Bazley against Temple for masses 3/2, 1 and 200 and charges −3/4, −1 and 20

In the 3D continuum (ħ = 1), three particles with masses 3/2, 1 and 200 and charges −3/4, −1 and 20 have
H = p₁²/3 + p₂²/2 + p₃²/400 + 3/(4r₁₂) − 15/r₁₃ − 20/r₂₃.
E is the bottom of the spectrum at zero total momentum.

Final and intermediate bounds are rounded outwards (lower ones down, upper ones up), with the masses around a fixed centre rounded up. Gaps come from the printed bounds.

1. Bazley's projection. Since p₃² = (p₁ + p₂)² = p₁²/10 − p₂²/9 + (10/9)(0.9p₁ + p₂)², the kinetic energy is at least that of masses 1.50 and 1.01 around a fixed centre. Without 3/(4r₁₂) the ground state is exp(−45r₁₃/2 − 20.2r₂₃), at −675/4 − 202 = −1483/4, and the next level is 2025/16 higher. That alone gives E ≥ −370.75. The bare ground state has ⟨r₁₂⟩ = 3/45 + 3/40.4 − (3·(45/2)² + 7·(45/2)·20.2 + 3·20.2²)/(2·42.7³) ≤ 0.1029, so by Cauchy–Schwarz 3/(4r₁₂) is at least (3/4)/0.1029 times its projector. That lifts this one state and leaves the next level where it is.
E ≥ −1483/4 + min((3/4)/0.1029, 2025/16) ≥ −363.462. It also shows that H's second level is at least −244.188.

2. Unscreened exponents. For ψ = exp(−22.3r₁₃ − 19.9r₂₃),
Hψ/ψ = −4392019/12000 − 131/(6000r₁₃) − 0.0005/r₂₃ + 3/(4r₁₂) − 2.21885·cos θ, with θ the angle at 3.
1/r₁₃ has mean and standard deviation 22.3, and 1/r₂₃ has 19.9; cos θ has mean 0 and variance 1/3. These are independent. Particle 2's cloud has the potential 1/r − (19.9 + 1/r)e^(−39.8r), and ⟨1/r₁₂²⟩ = ∫k dk/((1 + k²/1989.16)(1 + k²/1584.04))².
⟨1/r₁₂⟩ = 22.3·19.9·(22.3² + 3·22.3·19.9 + 19.9²)/42.2³ ≈ 13.13634
⟨1/r₁₂²⟩ = 2·443.77²·893.3/101.28² − 8·443.77⁴·ln(22.3/19.9)/101.28³ ≈ 294.6989, so Var(1/r₁₂) ≈ 122.14
⟨1/(r₁₂r₁₃)⟩ = 22.3²·19.9·62.1/42.2² ≈ 345.0877, so their covariance is about 52.147
⟨1/(r₁₂r₂₃)⟩ = 19.9²·22.3·64.5/42.2² ≈ 319.8496, so their covariance is about 58.436
⟨cos θ/r₁₂⟩ = 443.77²/42.2³ ≈ 2.6205
H's mean is −4392019/12000 − (131/6000)·22.3 − 0.0005·19.9 + (3/4)·13.13634, between −356.647 and −356.646, so E ≤ −356.646. Its variance, about ((131/6000)·22.3)² + (0.0005·19.9)² + 2.21885²/3 + (9/16)·122.14 − 0.03275·52.147 − 0.00075·58.436 − 3.328275·2.6205, is at most 60.11.
Temple's inequality, mean − variance/(second level − mean), gives E ≥ −356.647 − 60.11/(356.646 − 244.188) ≥ −357.182.

3. Screened exponents. For ψ = exp(−22r₁₃ − 19.6r₂₃),
Hψ/ψ = −1333439/3750 − 67/(300r₁₃) − 0.302/r₂₃ + 3/(4r₁₂) − 2.156·cos θ.
1/r₁₃ has mean and standard deviation 22, and 1/r₂₃ has 19.6.
⟨1/r₁₂⟩ = 22·19.6·(22² + 3·22·19.6 + 19.6²)/41.6³ ≈ 12.94811
⟨1/r₁₂²⟩ = 2·431.2²·868.16/99.84² − 8·431.2⁴·ln(22/19.6)/99.84³ ≈ 286.3190, so Var(1/r₁₂) ≈ 118.67
⟨1/(r₁₂r₁₃)⟩ = 22²·19.6·61.2/41.6² ≈ 335.4797, so their covariance is about 50.621
⟨1/(r₁₂r₂₃)⟩ = 19.6²·22·63.6/41.6² ≈ 310.6027, so their covariance is about 56.820
⟨cos θ/r₁₂⟩ = 431.2²/41.6³ ≈ 2.5827
H's mean is −1333439/3750 − (67/300)·22 − 0.302·19.6 + (3/4)·12.94811, between −356.706 and −356.705, so E ≤ −356.705. Its variance, about ((67/300)·22)² + (0.302·19.6)² + 2.156²/3 + (9/16)·118.67 − 0.335·50.621 − 0.453·56.820 − 3.234·2.5827, is at most 76.43.
Temple's inequality gives E ≥ −356.706 − 76.43/(356.705 − 244.188) ≥ −357.386.

4. Retuned exponents, aimed at Temple's bound. For ψ = exp(−22.2r₁₃ − 19.8r₂₃),
Hψ/ψ = −362.5122 − 0.089/r₁₃ − 0.101/r₂₃ + 3/(4r₁₂) − 2.1978·cos θ.
1/r₁₃ has mean and standard deviation 22.2, and 1/r₂₃ has 19.8.
⟨1/r₁₂⟩ = 22.2·19.8·(22.2² + 3·22.2·19.8 + 19.8²)/42³ ≈ 13.0736
⟨1/r₁₂²⟩ = 2·439.56²·884.88/100.8² − 8·439.56⁴·ln(22.2/19.8)/100.8³ ≈ 291.892, so Var(1/r₁₂) ≈ 120.97
⟨1/(r₁₂r₁₃)⟩ = 22.2²·19.8·61.8/42² ≈ 341.870, so their covariance is about 51.636
⟨1/(r₁₂r₂₃)⟩ = 19.8²·22.2·64.2/42² ≈ 316.752, so their covariance is about 57.895
⟨cos θ/r₁₂⟩ = 439.56²/42³ ≈ 2.6079
H's mean is −362.5122 − 0.089·22.2 − 0.101·19.8 + (3/4)·13.0736, between −356.683 and −356.682, so E ≤ −356.682. Its variance, about (0.089·22.2)² + (0.101·19.8)² + 2.1978²/3 + (9/16)·120.97 − 0.1335·51.636 − 0.1515·57.895 − 3.2967·2.6079, is at most 53.30.
Temple's inequality gives E ≥ −356.683 − 53.30/(356.682 − 244.188) ≥ −357.157.

Result: −357.157 ≤ E ≤ −356.705. Relative to the trial state's total binding, 356.705, the gaps are 3.9% (no repulsion), 1.9% (Bazley), 0.13% (Temple, unscreened exponents), 0.19% (Temple, screened exponents) and 0.13% (Temple, retuned exponents). A large basis gives −356.737 (uncertified), 0.42 above the lower bound and 0.032 below the upper. By Eckart's inequality, the ground state's weight in exp(−22r₁₃ − 19.6r₂₃) is at least (356.705 − 244.188)/(357.157 − 244.188) ≥ 0.9959.

Second case. Three particles with masses 3/2, 1 and 200 and charges −3/2, −1 and 20 have
H = p₁²/3 + p₂²/2 + p₃²/400 + 3/(2r₁₂) − 30/r₁₃ − 20/r₂₃.

1. Bazley's projection. Since p₃² = (p₁ + p₂)² = p₁²/2 − p₂² + 2((1/2)p₁ + p₂)², the kinetic energy is at least that of masses 1.50 and 1.01 around a fixed centre. Without 3/(2r₁₂) the ground state is exp(−45r₁₃ − 20.2r₂₃), at −675 − 202 = −877, and the next level is 303/2 higher. That alone gives E ≥ −877. The bare ground state has ⟨r₁₂⟩ = 3/90 + 3/40.4 − (3·45² + 7·45·20.2 + 3·20.2²)/(2·65.2³) ≤ 0.08295, so by Cauchy–Schwarz 3/(2r₁₂) is at least (3/2)/0.08295 times its projector.
E ≥ −877 + min((3/2)/0.08295, 303/2) ≥ −858.92. It also shows that H's second level is at least −725.5.

2. Unscreened exponents. For ψ = exp(−44.7r₁₃ − 19.9r₂₃),
Hψ/ψ = −870.02025 + 0.0235/r₁₃ − 0.0005/r₂₃ + 3/(2r₁₂) − 4.44765·cos θ, with θ the angle at 3.
1/r₁₃ has mean and standard deviation 44.7, and 1/r₂₃ has 19.9; cos θ has mean 0 and variance 1/3. These are independent. Particle 2's cloud has the potential 1/r − (19.9 + 1/r)e^(−39.8r), and ⟨1/r₁₂²⟩ = ∫k dk/((1 + k²/7992.36)(1 + k²/1584.04))².
⟨1/r₁₂⟩ = 44.7·19.9·(44.7² + 3·44.7·19.9 + 19.9²)/64.6³ ≈ 16.7049
⟨1/r₁₂²⟩ = 2·889.53²·2394.1/1602.08² − 8·889.53⁴·ln(44.7/19.9)/1602.08³ ≈ 490.387, so Var(1/r₁₂) ≈ 211.33
⟨1/(r₁₂r₁₃)⟩ = 44.7²·19.9·84.5/64.6² ≈ 805.118, so their covariance is about 58.409
⟨1/(r₁₂r₂₃)⟩ = 19.9²·44.7·109.3/64.6² ≈ 463.627, so their covariance is about 131.20
⟨cos θ/r₁₂⟩ = 889.53²/64.6³ ≈ 2.9351
H's mean is −870.02025 + 0.0235·44.7 − 0.0005·19.9 + (3/2)·16.7049, between −843.93 and −843.92, so E ≤ −843.92. Its variance, about (0.0235·44.7)² + (0.0005·19.9)² + 4.44765²/3 + (9/4)·211.33 + 0.0705·58.409 − 0.0015·131.20 − 13.34295·2.9351, is at most 448.0.
Temple's inequality, mean − variance/(second level − mean), gives E ≥ −843.93 − 448.0/(843.92 − 725.5) ≥ −847.72.

3. Screened exponents. For ψ = exp(−44.5r₁₃ − 19r₂₃),
Hψ/ψ = −812579/960 − 133/(1200r₁₃) − 0.905/r₂₃ + 3/(2r₁₂) − 4.2275·cos θ.
1/r₁₃ has mean and standard deviation 44.5, and 1/r₂₃ has 19.
⟨1/r₁₂⟩ = 44.5·19·(44.5² + 3·44.5·19 + 19²)/63.5³ ≈ 16.1069
⟨1/r₁₂²⟩ = 2·845.5²·2341.25/1619.25² − 8·845.5⁴·ln(44.5/19)/1619.25³ ≈ 457.149, so Var(1/r₁₂) ≈ 197.72
⟨1/(r₁₂r₁₃)⟩ = 44.5²·19·82.5/63.5² ≈ 769.804, so their covariance is about 53.047
⟨1/(r₁₂r₂₃)⟩ = 19²·44.5·108/63.5² ≈ 430.272, so their covariance is about 124.24
⟨cos θ/r₁₂⟩ = 845.5²/63.5³ ≈ 2.7919
H's mean is −812579/960 − (133/1200)·44.5 − 0.905·19 + (3/2)·16.1069, between −844.41 and −844.40, so E ≤ −844.40. Its variance, about ((133/1200)·44.5)² + (0.905·19)² + 4.2275²/3 + (9/4)·197.72 − 0.3325·53.047 − 2.715·124.24 − 12.6825·2.7919, is at most 380.5.
Temple's inequality gives E ≥ −844.41 − 380.5/(844.40 − 725.5) ≥ −847.62.

4. Retuned exponents, aimed at Temple's bound. For ψ = exp(−44.6r₁₃ − 19.4r₂₃),
Hψ/ψ = −12857207/15000 − 131/(3000r₁₃) − 0.503/r₂₃ + 3/(2r₁₂) − 4.3262·cos θ.
1/r₁₃ has mean and standard deviation 44.6, and 1/r₂₃ has 19.4.
⟨1/r₁₂⟩ = 44.6·19.4·(44.6² + 3·44.6·19.4 + 19.4²)/64³ ≈ 16.37521
⟨1/r₁₂²⟩ = 2·865.24²·2365.52/1612.8² − 8·865.24⁴·ln(44.6/19.4)/1612.8³ ≈ 471.9296, so Var(1/r₁₂) ≈ 203.78
⟨1/(r₁₂r₁₃)⟩ = 44.6²·19.4·83.4/64² ≈ 785.7376, so their covariance is about 55.403
⟨1/(r₁₂r₂₃)⟩ = 19.4²·44.6·108.6/64² ≈ 445.0494, so their covariance is about 127.37
⟨cos θ/r₁₂⟩ = 865.24²/64³ ≈ 2.8558
H's mean is −12857207/15000 − (131/3000)·44.6 − 0.503·19.4 + (3/2)·16.37521, between −844.30 and −844.29, so E ≤ −844.29. Its variance, about ((131/3000)·44.6)² + (0.503·19.4)² + 4.3262²/3 + (9/4)·203.78 − 0.131·55.403 − 1.509·127.37 − 12.9786·2.8558, is at most 327.3.
Temple's inequality gives E ≥ −844.30 − 327.3/(844.29 − 725.5) ≥ −847.06.

Result: −847.06 ≤ E ≤ −844.40. Relative to the trial state's total binding, 844.40, the gaps are 3.9% (no repulsion), 1.7% (Bazley), 0.39% (Temple, unscreened exponents), 0.38% (Temple, screened exponents) and 0.32% (Temple, retuned exponents). A large basis gives −844.49 (uncertified). By Eckart's inequality, the ground state's weight in exp(−44.5r₁₃ − 19r₂₃) is at least (844.40 − 725.5)/(847.06 − 725.5) ≥ 0.978.